The Hartree–Fock weight in AlN⁻, from energy moments

AlN⁻ has a bond of 1.71 Å, with z pointing from Al to N. Ĥ is the Coulomb Hamiltonian of 9 electrons (12 more are frozen) in 8 orbitals: 5σ² 6σ² 2π⁴ 7σ¹ of Hartree–Fock (ROHF) in aug-cc-pVDZ, and the 3 virtual combinations closest to the STO-3G space. Its rounded integrals define a finite-basis problem, not the continuum one. Energies are in mEh, with totals counted from E(ROHF) = −296.272 Eh. The spin-averaged Fock levels are 5σ −720 (84% on N), 6σ −144 (94% on Al), 2π −123 (83% on N), 7σ 45 (88% on N), 3π 463 (83% on Al) and 8σ 793 (76% on Al). Percentages are uncertified weights of orbitals on atoms and, below, of vectors in excitations i → a of the ROHF determinant (only the largest are listed).

ψ is the lowest of 616 ²A₁ states (in C₂v), with energy E₀. Bound w = |⟨Φ|ψ⟩|², for the ROHF determinant Φ, from its Lanczos coefficients a_k (diagonal) and b_k, which encode its energy moments, and a sharp floor under the second level. Bounds are rounded outwards. Widths are taken from the printed bounds; other table entries, intermediate steps and diagnostics use unrounded values.

As exceptions, (V/D)², the share of the variance and the share of the slack come from the printed numbers.

The second ²A₁ level (64% 6σ → 7σ), rounded down, is β = 43. A verified Cholesky factorization of Ĥ − β plus a rank-one term proves that only ψ lies below it (this step needs the whole matrix, and is not timed below). So w is Φ's whole weight below 43. These are the heaviest excitations in ψ, each with the norm V and mean energy D of its part of ĤΦ, and the first-order weight (V/D)² (all uncertified):
excitation | coupling V | energy D | (V/D)² | weight in ψ
6σ → 7σ | 0 | – | 0 | 0.039
6σ 2π → 7σ 3π | 56 | 543 | 0.011 | 0.027
2π² → 3π² | 145 | 1043 | 0.019 | 0.020
2π → 3π | 17 | 276 | 0.0038 | 0.012
6σ² → 3π² | 82 | 785 | 0.011 | 0.0080

Their V² make up 48% of the variance, b₁² = 254.95². With a₁ = 0, Cantelli's inequality gives w ≥ 43²/(43² + 254.95²) ≈ 0.027. Next, a₂ = 1427.08, so the Ritz values are 713.54 ∓ √(713.54² + 254.95²) = −44.18 and 1471.26. As E₀ is below the first, averaging (Ĥ − 1471.26)² in Φ gives w ≤ (254.95² + 1471.26²)/1515.44² ≈ 0.971 (Gauss). For the other side, the pivots of the Lanczos matrix minus β start from d₁ = −43, with d₂ = 1427.08 − 43 + 254.95²/43 = 2895.7. Closing the chain with a* = β + b₂²/d₂ = 43 + 817.78²/2895.7 = 274.0 makes β an eigenvalue, with the levels −220.5, 43 and 1878.5 (Gauss–Radau) and the lowest eigenvector (1, −0.8647, 1.4302). No spectrum with these moments has less weight below β (Chebyshev–Markov–Stieltjes), so w ≥ 1/(1 + 0.8647² + 1.4302²) ≈ 0.263.

Repeating this for 10 steps (2 ms to find a_k and b_k), the lowest levels also enclose E₀ (Lehmann, Ritz). The last column uses the uncertified w = 0.8728:
k | a_k | b_k | d_k | a* | E₀ ≥ | E₀ ≤ | w ≥ | w ≤ | width/(1 − w)
1 | 0 | 255 | −43 | −1469 | −1511.7 | 0 | 0.027 | 1 | 7.6
2 | 1427 | 818 | 2896 | 274 | −220.5 | −44.1 | 0.263 | 0.971 | 5.6
3 | 2650 | 1451 | 2376 | 929 | −106.7 | −52.7 | 0.544 | 0.956 | 3.2
4 | 3427 | 1820 | 2498 | 1369 | −78.0 | −55.8 | 0.720 | 0.947 | 1.8
5 | 3638 | 1959 | 2269 | 1734 | −68.9 | −57.4 | 0.802 | 0.940 | 1.1
6 | 3339 | 1664 | 1605 | 1769 | −65.7 | −58.8 | 0.837 | 0.932 | 0.75
7 | 2961 | 1491 | 1193 | 1908 | −64.6 | −60.3 | 0.851 | 0.920 | 0.54
8 | 3749 | 2057 | 1841 | 2341 | −64.0 | −61.2 | 0.859 | 0.909 | 0.39
9 | 4150 | 1754 | 1809 | 1744 | −63.6 | −61.9 | 0.865 | 0.899 | 0.27
10 | 3057 | 1507 | 1313 | 1772 | −63.40 | −62.43 | 0.869 | 0.891 | 0.17

At k = 3, 80% of the slack is in the lower bound, whose spectrum puts 0.43 at 43. The true second level has 0.066, and the heaviest excited levels have 0.066 at 43 (64% 6σ → 7σ), 0.0087 at 193 (71% 2π → 3π) and 0.0082 at 756 (36% 6σ² → 3π²), uncertified. Lowering β to −10 or −42 would leave w ≥ 0.188 or 0.006. Knowing E₀ = −63.21 would give Eckart's w ≥ 43/106.21 ≈ 0.404, and Gordon's w ≤ 1/(1 + (63.21/254.95)²) ≈ 0.943, and then [0.777, 0.925] at k = 2, [0.840, 0.913] at k = 3 and [0.858, 0.901] at k = 4.

Varying Al–N, with new orbitals each time:
Al–N | b₁ | a₂ | b₂ | β | w ≥ (Cantelli) | w at k = 2 | w later | heaviest excitation
1.50 Å | 260 | 1567 | 839 | 46 | 0.030 | [0.287, 0.975] | [0.8893, 0.8921] at k = 13 | 3.7% 6σ → 7σ
1.71 Å | 255 | 1427 | 818 | 43 | 0.027 | [0.263, 0.971] | [0.8722, 0.8763] at k = 13 | 3.9% 6σ → 7σ
2.00 Å | 243 | 1241 | 782 | 46 | 0.034 | [0.268, 0.966] | [0.8695, 0.8744] at k = 13 | 2.8% 6σ → 7σ
2.30 Å | 231 | 1089 | 749 | 49 | 0.042 | [0.274, 0.961] | [0.8666, 0.8708] at k = 13 | 3.1% 2π² → 3π²
2.70 Å | 221 | 955 | 720 | 35 | 0.024 | [0.204, 0.954] | [0.8486, 0.8525] at k = 14 | 4.7% 2π² → 3π²